A one-dimensional atom A₂BC with contact forces

The real line holds two bosons A of mass 2 and charge −1, one particle B of mass 5 and charge 1 and a fixed centre C of charge 1. H = Σpᵢ²/2mᵢ + Σgᵢⱼδ(xᵢ − xⱼ) over six pairs (ħ = 1), with the charges' products g(AA) = 1, g(AB) = −1, g(AC) = −1 and g(BC) = 1. Is A₂BC stable, and where is the bottom E of its spectrum?

Decimal bounds, including those on the margin of stability, are rounded outwards (lower ones down, upper ones up). Percentages come from the printed bounds.

A pair of reduced mass μ has the cusp exp(−κ|x|), with κ = −μg: κ(AA) = −1 × 1 = −1, κ(AB) = 1 × 10/7 = 10/7, κ(AC) = 1 × 2 = 2 and κ(BC) = −1 × 5 = −5. So AB is bound at −½ × 10/7 × 1 = −5/7 and AC is bound at −½ × 2 × 1 = −1.

Share each particle's kinetic energy equally among its attractive pairs (two for A, two for B), which then have reduced masses μ(AB) = 20/7 and μ(AC) = 4. Dropping the AA and BC repulsion leaves E ≥ −Σμg²/2 = −48/7 ≥ −6.8572.

Barta: E is at least the least Hψ/ψ of any positive ψ. The product ψ of the six cusps cancels every δ, and decays in each gap at the rate a = Σκ of the pairs spanning it. With vᵢ = −∂ᵢ ln ψ/mᵢ, the six orderings up to reflection have
ordering | a | v | Hψ/ψ = −Σ½mv²
AABC | 17/7, 48/7, −1 | −17/14, −31/14, 11/7, 0 | −289/196 − 961/196 − 605/98 = −615/49
AACB | 17/7, 48/7, −15/7 | −17/14, −31/14, 0, −3/7 | −289/196 − 961/196 − 45/98 = −335/49
ABAC | 17/7, −18/7, −1 | −17/14, 1, −11/14, 0 | −289/196 − 5/2 − 121/196 = −225/49
ABCA | 17/7, −18/7, 17/7 | −17/14, 1, 0, 17/14 | −289/196 − 5/2 − 289/196 = −267/49
ACAB | 17/7, −18/7, −15/7 | −17/14, 0, −3/14, −3/7 | −289/196 − 9/196 − 45/98 = −97/49
BAAC | −15/7, −18/7, −1 | 3/7, 3/14, −11/14, 0 | −45/98 − 9/196 − 121/196 = −55/49
The least value, in AABC, proves E ≥ −615/49 ≥ −12.5511. The rate between AB and AC is −18/7, so ψ is not normalizable and is no trial state.

The v need not be a gradient. Squaring ∂ᵢ + mᵢvᵢ proves E ≥ −max Σ½mv² whenever the separation speeds of two neighbours, before and after their exchange, add up to at least −2g: −2 for AA, 2 for AB, 2 for AC and −2 for BC. The centre C keeps v = 0. The optimum rounds to this, with v reversed and negated in mirror images.
ordering | v | Σ½mv²
AABC | −0.38, −1.38, 0.7, 0 | 3.2738
AACB | −0.68, −1.68, 0, 0 | 3.2848
ABAC | −1.38, −0.61, −0.69, 0 | 3.31075
ABCA | −1.07, 0.42, 0, 1.31 | 3.302
ACAB | −1.21, 0, 0.32, 0.83 | 3.28875
BAAC | −1.02, 0.21, −0.79, 0 | 3.2692
In ABCA, for instance, AB has 1.49 + 0.51 = 2 with BACA, BC has −0.42 − 0.42 = −0.84 with ACBA and CA has 1.31 + 0.69 = 2 with ABAC. Hence E ≥ −3.31075.

For an upper bound, let the rate in a gap depend freely on the two groups that it separates: a = 2.2 for A–ABC, 1.9 for B–A₂C, 2.9 for C–A₂B, 5.8 for A₂–BC and 1.5 for AB–AC.
ordering | probability | v | Σ½mv² | contacts Σga
AABC | 0.0457 | −1.1, −1.8, 0.58, 0 | 5.291 | 2.2 − 5.8 + 2.9 = −0.7
AACB | 0.0698 | −1.1, −1.8, 0, 0.38 | 4.811 | 2.2 − 5.8 + 1.9 = −1.7
ABAC | 0.1768 | −1.1, 0.14, −0.7, 0 | 1.749 | −2.2 − 1.5 − 2.9 = −6.6
ABCA | 0.2331 | −1.1, 0.14, 0, 1.1 | 2.469 | −2.2 + 1.5 − 2.2 = −2.9
ACAB | 0.2699 | −1.1, 0, −0.2, 0.38 | 1.611 | −2.2 − 1.5 − 1.9 = −5.6
BAAC | 0.2047 | −0.38, 0.2, −0.7, 0 | 0.8910 | −1.9 + 1.5 − 2.9 = −3.3
The unrounded entries give E ≤ −2.1008, and sums of 3, 8 and 24 such functions, with identical particles told apart and then symmetrized, give −2.2585, −2.3191 and −2.3497 (0.79 s).

Against E ≤ −2.3497, relative gaps are 192% for shared kinetic energy, 434% for Barta and 40% for the unrounded v, whose bound is −3.2908 (8 ms). Dropping the AA repulsion lowers that to −4.287. Dropping the BC repulsion lowers that to −3.613. Uncertified, the optimum's multipliers (and the trial state) give probability 0.160 (0.268) to ACAB, 0.313 (0.232) to ABCA and 0.114 (0.182) to ABAC, the trial state's three likeliest orderings, while ⟨δ⟩ is 0.65 (0.63) for AA, 1.64 (1.24) for AB, 1.97 (1.63) for AC and under 0.01 (0.42) for BC.

The same bound on the fragments gives thresholds of at least −2.0894 for A + ABC, −12/7 for AB + AC, at least −1.3889 for B + A₂C, at least −1.1195 for C + A₂B and 0 for A₂ + BC. So A₂BC is stable, by at least 0.2603, or about 11% of |E|.